Beyond T2 with three-electron density matrices: methyl azide (CH₃NNN) with N2–N3 at 2.3 Å, (6e, 6o)

The model geometry is Cs, with these bond lengths in Å: C–N1 1.43; N1–N2 1.22; N2–N3 1.13; C–H1, C–H2 1.10; C–H3 1.09. Angles: N1–N2–N3 180°, N2–N1–C 122°, H3–C–N1 108°, H1–C–N1 112°. Dihedrals: H1–C–N1–N2 −61°, N2–N1–C–H3 180°. From there N2–N3 is set to 2.3 Å, the pieces moving rigidly. H is the Coulomb Hamiltonian of 6 electrons in the 6 natural orbitals of a ¹A′ CASSCF/cc-pVDZ solution, with 12 inner orbitals (10 a′, 2 a″) kept full. This finite model is defined by its integrals in double precision, and its lower bounds say nothing about the continuum.

Orbitals (Cs labels; main atomic weights):
1 (a′): on N2; N2 2s 59%, N2 2p 37%
2 (a″): N3 2p
3 (a′): π(N2–N3); N3 2p 50%, N2 2p 40%
4 (a′): π*(N2–N3); N3 2p 49%, N2 2p 40%
5 (a′): N3 2p
6 (a″): π*(N1–N2); N2 2p 46%, N1 2p 34%, non-valence 18%

The determinant Φ with occupations |222000⟩ lies at −202.5325 hartree. E is H's lowest singlet eigenvalue, in millihartree (mEh) from there, and −E will be called the correlation energy. How much of the gap that the two-electron conditions leave do the four three-electron conditions close, and which of them matter?

Energy bounds are rounded outwards (lower ones down, upper ones up). The gaps and percentages that follow come from the printed numbers, except the last sentence's shares, which are rounded to add up to 100%.

⟨H⟩ is linear in the one- and two-electron density matrices (the moments), so its minimum under conditions that every state obeys is a lower bound, here certified in interval arithmetic. The minimizing moments are called the optimum. With annihilators a, occupations n = a†a and their total N, ⟨B†B⟩ ≥ 0 for any linear combination B of monomials aa (D), a†a† (Q) or a†a (G). For aaa (T1) or a†aa (T2), the three-electron terms cancel in ⟨B†B + BB†⟩ ≥ 0. The moments are spin-invariant, and obey the sum rules ⟨X(N − 6)⟩ = ⟨XS_z⟩ = 0 for X = 1 or a†a.

Full CI (95 ¹A′ functions) gives a state Ψ with the leading weights |222000⟩ 0.456, |220200⟩ 0.297, |202020⟩ 0.142, |200220⟩ 0.096, |022002⟩ 0.0026, |020202⟩ 0.0017. With such a weight, Φ may lie well above the Hartree–Fock determinant, which would make relative gaps look smaller. Another singlet lies only about 4.6 mEh higher, so an optimum may resemble a mixture of states more than Ψ. Ψ proves E ≤ −209.4783 and is numerically exact, so a lower bound's gap to that is its own slack. With two-electron moments alone:
conditions | E ≥ | gap | gap over −E | seconds
DQG | −215.25 | 5.7717 | 2.8% | 0.1
DQG+T1 | −210.821 | 1.3427 | 0.64% | 0.2
DQG+T1+T2 | −209.783 | 0.3047 | 0.15% | 1.1

T1 and T2 each ask only that a sum of two squares be positive. With three-electron moments as further unknowns, each square can be held positive alone: ⟨B†B⟩ ≥ 0 for B of type aaa (D3) and a†a†a† (Q3), which add up to T1, and a†aa (E3) and a†a†a (F3), which add up to T2. The sum rules, now also with X = a†a†aa, tie the 20 electron triples to the 15 pairs. The unknowns grow from 204 to 1,579, and the new conditions are matrices of these sizes, by spatial symmetry.
operators | a′ | a″
D3, Q3, spin 1/2 | 36 | 34
D3, Q3, spin 3/2 | 8 | 12
E3, F3, spin 1/2 | 112 | 104
E3, F3, spin 3/2 | 44 | 46

Each line below adds some of them to DQG+T1+T2. An eigenvalue is the least value of a condition's mean square over B with coefficients of norm 1, and the last column has those below −10⁻⁵ of the conditions left out, at the optimum found. That optimum is uncertified. Its three-electron moments do not enter ⟨H⟩ and need not be unique, so one violated inequality can sometimes be mended at no cost, even where the whole condition cannot.
added | E ≥ | gap over −E | share of the DQG+T1+T2 gap closed | seconds | eigenvalues
D3 and Q3 | −209.775 | 0.14% | 2.6% | 5.1 | E3 −0.0050, F3 −0.0048
E3 | −209.6678 | 0.090% | 38% | 6.9 | D3 −0.00006, Q3 −0.0044, F3 −0.0044
F3 | −209.5903 | 0.053% | 63% | 5.6 | D3 −0.0027, Q3 −0.00009, E3 −0.0030
E3 and F3 | −209.5202 | 0.020% | 86% | 7.5 | D3 −0.00002, Q3 −0.00003
all four | −209.5162 | 0.018% | 88% | 7.7 | –

With D3 and Q3, the optimum violates E3, for example on orbitals 1 [on N2], 2 [N3 2p], 3 [π(N2–N3)], 5 [N3 2p] and 6 [π*(N1–N2)]. Take B₁ = a†₃↓a₃↑a₂↑ and B₂ = a†₁↓a₆↑a₅↑.
rounded mean of | Ψ | optimum
B₁†B₁ = n₂↑n₃↑(1−n₃↓) = n₂↑n₃↑ − n₂↑n₃↑n₃↓ | 0.0006 | 0.0012
B₂†B₂ = (1−n₁↓)n₅↑n₆↑ | 0.0014 | 0.0011
B₁†B₂ = a†₂↑a†₃↑a₃↓a†₁↓a₆↑a₅↑ = −a†₁↓a†₂↑a†₃↑a₆↑a₅↑a₃↓ | 0.0000 | 0.0023
In the last column the cross term's size exceeds the Cauchy–Schwarz limit √(0.0012×0.0011) = 0.0011. For B = B₁ − B₂, ⟨B†B⟩ = 0.0012 + 0.0011 − 2×0.0023 = −0.0023, against 0.0020 in Ψ. T2 lets this pass, because the optimum's ⟨BB†⟩ is about 0.76, which makes up for it. Imposing this 2×2 block alone gains next to nothing.

With E3, the optimum violates Q3, for example on orbitals 1 [on N2], 2 [N3 2p], 3 [π(N2–N3)], 4 [π*(N2–N3)] and 5 [N3 2p]. Take B₁ = a†₄↑a†₅↑a†₅↓, B₂ = a†₂↑a†₂↓a†₄↑ and B₃ = a†₁↑a†₁↓a†₃↑.
rounded mean of | Ψ | optimum
B₁†B₁ = (1−n₄↑)(1−n₅↑)(1−n₅↓) = 1 − n₄↑ − n₅↑ − n₅↓ + n₄↑n₅↑ + n₄↑n₅↓ + n₅↑n₅↓ − n₄↑n₅↑n₅↓ | 0.4587 | 0.4578
B₂†B₂ = (1−n₂↑)(1−n₂↓)(1−n₄↑) | 0.1433 | 0.1429
B₃†B₃ = (1−n₁↑)(1−n₁↓)(1−n₃↑) | 0.0023 | 0.0023
B₁†B₂ = (1−n₄↑)a†₂↑a†₂↓a₅↓a₅↑ | −0.2559 | −0.2550
B₁†B₃ = a₅↓a₅↑a₄↑a†₁↑a†₁↓a†₃↑ = −a†₁↑a†₁↓a†₃↑a₅↓a₅↑a₄↑ | 0.0006 | 0.0036
B₂†B₃ = a₄↑a₂↓a₂↑a†₁↑a†₁↓a†₃↑ = −a†₁↑a†₁↓a†₃↑a₄↑a₂↓a₂↑ | −0.0004 | −0.0059
For B = B₁ + 2B₂ + 2B₃, the last column gives ⟨B†B⟩ = 0.4578 + 4×0.1429 + 4×0.0023 − 4×0.2550 + 4×0.0036 − 8×0.0059 = −0.0142, against 0.0167 in Ψ. T1 lets this pass, because the optimum's ⟨BB†⟩ is about 3.0, which makes up for it. Imposing this 3×3 block alone gives E ≥ −209.6671, closing 0.4% of the gap of that rung.

With F3, the optimum violates E3, for example on orbitals 1 [on N2], 2 [N3 2p], 4 [π*(N2–N3)], 5 [N3 2p] and 6 [π*(N1–N2)]. Take B₁ = a†₄↓a₁↓a₁↑, B₂ = a†₄↓a₂↓a₂↑, B₃ = a†₄↓a₅↓a₅↑ and B₄ = a†₄↓a₆↓a₆↑.
rounded mean of | Ψ | optimum
B₁†B₁ = n₁↑n₁↓(1−n₄↓) = n₁↑n₁↓ − n₁↑n₁↓n₄↓ | 0.5988 | 0.5990
B₂†B₂ = n₂↑n₂↓(1−n₄↓) | 0.4596 | 0.4596
B₃†B₃ = (1−n₄↓)n₅↑n₅↓ | 0.1429 | 0.1426
B₄†B₄ = (1−n₄↓)n₆↑n₆↓ | 0.0035 | 0.0035
B₁†B₂ = (1−n₄↓)a†₁↑a†₁↓a₂↓a₂↑ | 0.0024 | 0.0026
B₁†B₃ = (1−n₄↓)a†₁↑a†₁↓a₅↓a₅↑ | −0.0044 | −0.0047
B₁†B₄ = (1−n₄↓)a†₁↑a†₁↓a₆↓a₆↑ | −0.0451 | −0.0452
B₂†B₃ = (1−n₄↓)a†₂↑a†₂↓a₅↓a₅↑ | −0.2559 | −0.2553
B₂†B₄ = (1−n₄↓)a†₂↑a†₂↓a₆↓a₆↑ | 0.0003 | 0.0022
B₃†B₄ = (1−n₄↓)a†₅↑a†₅↓a₆↓a₆↑ | 0.0001 | −0.0030
For B = B₁ + 4B₂ + 7B₃ + 9B₄, the last column gives ⟨B†B⟩ = 0.5990 + 16×0.4596 + 49×0.1426 + 81×0.0035 + 8×0.0026 − 14×0.0047 − 18×0.0452 − 56×0.2553 + 72×0.0022 − 126×0.0030 = −0.1515, against 0.0876 in Ψ. T2 lets this pass, because the optimum's ⟨BB†⟩ is about 38, which makes up for it. Imposing this 4×4 block alone gives E ≥ −209.5899, closing 0.4% of the gap of that rung.

The optima can be compared with Ψ. In this selection, n with no arrow counts both spins.
rounded mean of | Ψ | all four | DQG+T1+T2 | DQG
n₁ | 1.987 | 1.987 | 1.986 | 1.977
n₂ | 1.519 | 1.518 | 1.515 | 1.501
n₃ | 1.207 | 1.207 | 1.211 | 1.261
n₄ | 0.794 | 0.794 | 0.790 | 0.765
n₅ | 0.482 | 0.482 | 0.485 | 0.476
n₆ | 0.012 | 0.012 | 0.012 | 0.020
a†₄↑a†₄↓a₃↓a₃↑ | −0.488 | −0.487 | −0.483 | −0.438
a†₅↑a†₅↓a₂↓a₂↑ | −0.426 | −0.425 | −0.423 | −0.380
a†₆↑a†₆↓a₁↓a₁↑ | −0.075 | −0.075 | −0.075 | −0.096

So −209.5162 ≤ E ≤ −209.4783. The three-electron conditions divide the gap by about 0.3047/0.0379 = 8.0, for 7.0 times the run time. What is left is the sum of the certificate's squares in Ψ. In the one found, before rounding, F3 holds 45%, E3 holds 42%, Q3 holds 9% and D3 holds 4%.